Exactly solvable pieces for the SU(3) Heisenberg model on a bond-depleted face-centred cubic lattice, J = (1, 1, 1/2, 1/4)

SU(3) spins, each with three colours, sit on an infinite face-centred cubic lattice with 1/3 of its bonds removed. Its 3D cell has two sites (A1, A2), and A2(1,1,0) is A2 shifted by (1,1,0) cells. Each cell's eight bonds form four symmetry classes:
class 1, J₁ = 1: A1–A2, A1–A2(1,1,0) (making chains)
class 2, J₂ = 1: A1–A2(1,0,−1), A1–A2(0,1,−1) (making chains)
class 3, J₃ = 1/2: A1–A2(1,0,0), A1–A2(0,1,0) (making chains)
class 4, J₄ = 1/4: A1–A1(0,1,0), A2–A2(0,1,0) (making chains)
H = Σ J Pᵢⱼ counts each bond once, and Pᵢⱼ swaps two sites' colours. Bound the ground-state energy per site, e.

Decimal bounds are rounded outwards (lower ones down, upper ones up). Gaps and percentages come from the printed numbers.

Let pₖ be the mean of ⟨P⟩ over class k. The classes have 1, 1, 1 and 1 bonds per site, so e = p₁ + p₂ + (1/2)p₃ + (1/4)p₄. An operator inequality on a small piece, averaged over its symmetry copies, constrains p₁, p₂, p₃ and p₄ in any state. Minimizing e under such constraints gives a lower bound. A piece's sites are numbered as listed. The sum C of all swaps within a set equals Σ (column − row) over the boxes of its Young diagram, which has at most three rows, and subsets' diagrams combine by the Littlewood–Richardson rule. Diagrams are given by row lengths, in the order of the C terms.

Single bonds allow −1 ≤ p₁, p₂, p₃, p₄ ≤ 1, so e ≥ −11/4, with the optimum p = (−1, −1, −1, −1).

Stars.
(a) On the four-arm star {A1, A2, A2(1,1,0), A2(1,0,−1), A2(0,1,−1)}, P₁₂+P₁₃+P₁₄+P₁₅ = C(1…5) − C(2…5) has minimum −2, at [2,2,1] [2,2] (C = −2, 0) and [3,1,1] [3,1] (C = 0, 2), and next −1, at [4,1] [4] (C = 5, 6). Its bonds 1–2, 1–3 (class 1) and 1–4, 1–5 (class 2) give 2p₁ + 2p₂ ≥ −2, which the last optimum's −4 violates.
(b) On the six-arm star {A1, A2, A1(0,1,0), A1(0,−1,0), A2(1,1,0), A2(1,0,−1), A2(0,1,−1)}, P₁₂+P₁₃+P₁₄+P₁₅+P₁₆+P₁₇ = C(1…7) − C(2…7) has minimum −2, at [3,3,1] [3,3] (C = 1, 3), [4,2,1] [4,2] (C = 3, 5) and [5,1,1] [5,1] (C = 7, 9), and next −1. Its bonds 1–2, 1–5 (class 1), 1–6, 1–7 (class 2) and 1–3, 1–4 (class 4) give 2p₁ + 2p₂ + 2p₄ ≥ −2, which the last optimum's −6 violates.
(c) The six-arm star {A1, A2, A2(1,0,0), A2(0,1,0), A2(1,1,0), A2(1,0,−1), A2(0,1,−1)} has the levels of (b). Its bonds 1–2, 1–5 (class 1), 1–6, 1–7 (class 2) and 1–3, 1–4 (class 3) give 2p₁ + 2p₂ + 2p₃ ≥ −2, which the last optimum's −6 violates.
By (a), (b) and (c), e = (1/8)(2p₁ + 2p₂) + (1/8)(2p₁ + 2p₂ + 2p₄) + (1/4)(2p₁ + 2p₂ + 2p₃) ≥ −1/4 − 1/4 − 1/2 = −1, now at p = (−1, 0, 0, 0).

Simplices gain nothing, as p = (−1, 0, 0, 0) still satisfies the one inequality kept for these pieces: p₁ + p₃ + p₄ ≥ −3, from equal weights on the triangle {A1, A2, A1(0,−1,0)}.

Complete multipartite pieces.
(d) On the square {A1, A1(1,0,0), A2(1,0,0), A2(1,1,0)} (opposite corners first), P₁₃+P₁₄+P₂₃+P₂₄ = C(1…4) − C(3,4) − C(1,2) has minimum −2, at [2,1,1] [2] [1,1] (C = −2, 1, −1) and [2,2] [2] [2] (C = 0, 1, 1), up to swapping like groups of sites, and next 0, for example at [2,1,1] [1,1] [1,1] (C = −2, −1, −1). Its bonds 1–4, 2–3 (class 1) and 1–3, 2–4 (class 3) give 2p₁ + 2p₃ ≥ −2, which the last optimum's −2 just meets.
They gain nothing, as p = (−1, 0, 0, 0) still satisfies all 5 inequalities kept for these pieces. The others aren't listed here.

Pieces with weighted inner bonds gain nothing, as p = (−1, 0, 0, 0) still satisfies all 66 inequalities kept for these pieces, which aren't listed here.

Trial states give upper bounds.
A group of n sites, antisymmetrized in n colours, has P = −1 inside. Between groups of n and m sites with s colours in common, ⟨P⟩ = s/(nm).
Colour {A1, A2} with 1,2, {A1(0,0,1), A2(0,0,1)} with 1,3 and {A1(0,0,2), A2(0,0,2)} with 2,3, and repeat by (1,1,−1), (1,−1,0) and (0,1,1). Then p₁ = (3 × (−1) + 3 × 1/4)/6 = −3/8, p₂ = 1/4, p₃ = 1/4 and p₄ = 1/4, so e ≤ 1/16 = 0.0625.
Colour {A1, A2, A1(−1,−1,0)} with 1,2,3 and {A1(0,0,1), A2(0,1,0), A2(0,0,1)} with 1,2,3, and repeat by (1,1,−1), (1,−1,0) and (0,1,1). Then p₁ = (3 × (−1) + 3 × 1/3)/6 = −1/3, p₂ = (−1 + 5 × 1/3)/6 = 1/9, p₃ = 1/3 and p₄ = 1/3, so e ≤ 1/36 < 0.0278.
Random colours have e = 11/12, and the second state gains 8/9 on that.

Each row keeps the pieces above it, except in the last column. Gaps run from the exact fractions above to the 1/36 of the second state, relative to that gain.
pieces added | inequalities kept for these pieces (the strongest for each left side) | e ≥ | gap | e ≥ from these and single bonds
single bonds | 8 | −2.7500 | 313% | −2.7500
stars | 39 | −1.0000 | 116% | −1.0000
simplices | 1 | −1.0000 | 116% | −2.7500
complete multipartite pieces | 5 | −1.0000 | 116% | −2.0000
pieces with weighted inner bonds | 66 | −1.0000 | 116% | −2.0000
The last column also rests on:
  2p₁ + 2p₄ ≥ −2, from equal weights on the square {A1, A2(1,0,0), A1(0,−1,0), A2(1,1,0)} (opposite corners first)
  3p₁ + p₂ + p₃ + 3p₄ ≥ −4, from weights 2 (3–4, 3–5) and 1 (1–2, 1–3, 1–4, 1–5) on the 5-site piece {A1, A2(1,0,−1), A2(0,1,0), A2, A1(0,1,0)}
  3p₁ + p₂ + 3p₃ + p₄ ≥ −4, from weights 2 (3–4, 3–5) and 1 (1–2, 1–3, 1–4, 1–5) on the 5-site piece {A1, A2(1,0,−1), A1(0,−1,0), A2, A2(1,0,0)}
  for complete multipartite pieces, e = (1/4)p₁ + p₂ + (1/4)(2p₁ + 2p₃) + (1/8)(2p₁ + 2p₄) ≥ −1/4 − 1 − 1/2 − 1/4 = −2
  for pieces with weighted inner bonds, e = (7/16)p₁ + (13/16)p₂ + (1/32)(3p₁ + p₂ + p₃ + 3p₄) + (5/32)(3p₁ + p₂ + 3p₃ + p₄) ≥ −7/16 − 13/16 − 1/8 − 5/8 = −2
Of the inequalities kept in all rows together, 103 aren't printed above, as no bound in the table needs them.

So −1.0000 ≤ e ≤ 0.0278. The second state leaves slack 14/9 in (a), 20/9 in (b) and 20/9 in (c). Multiplied by 1/8, 1/8 and 1/4, that is 19%, 27% and 54% of the gap of 37/36.

Varying J₂ alone also uses:
  2p₁ + 2p₄ ≥ −2, from equal weights on the four-arm star {A1, A2, A1(0,1,0), A1(0,−1,0), A2(1,1,0)}
The bound is then a broken line:
J₂ | optimal p | e ≥
0 to 1 | (−1, 0, 0, 0) | −1
1 to 2 | (0, −1, 0, 0) | −J₂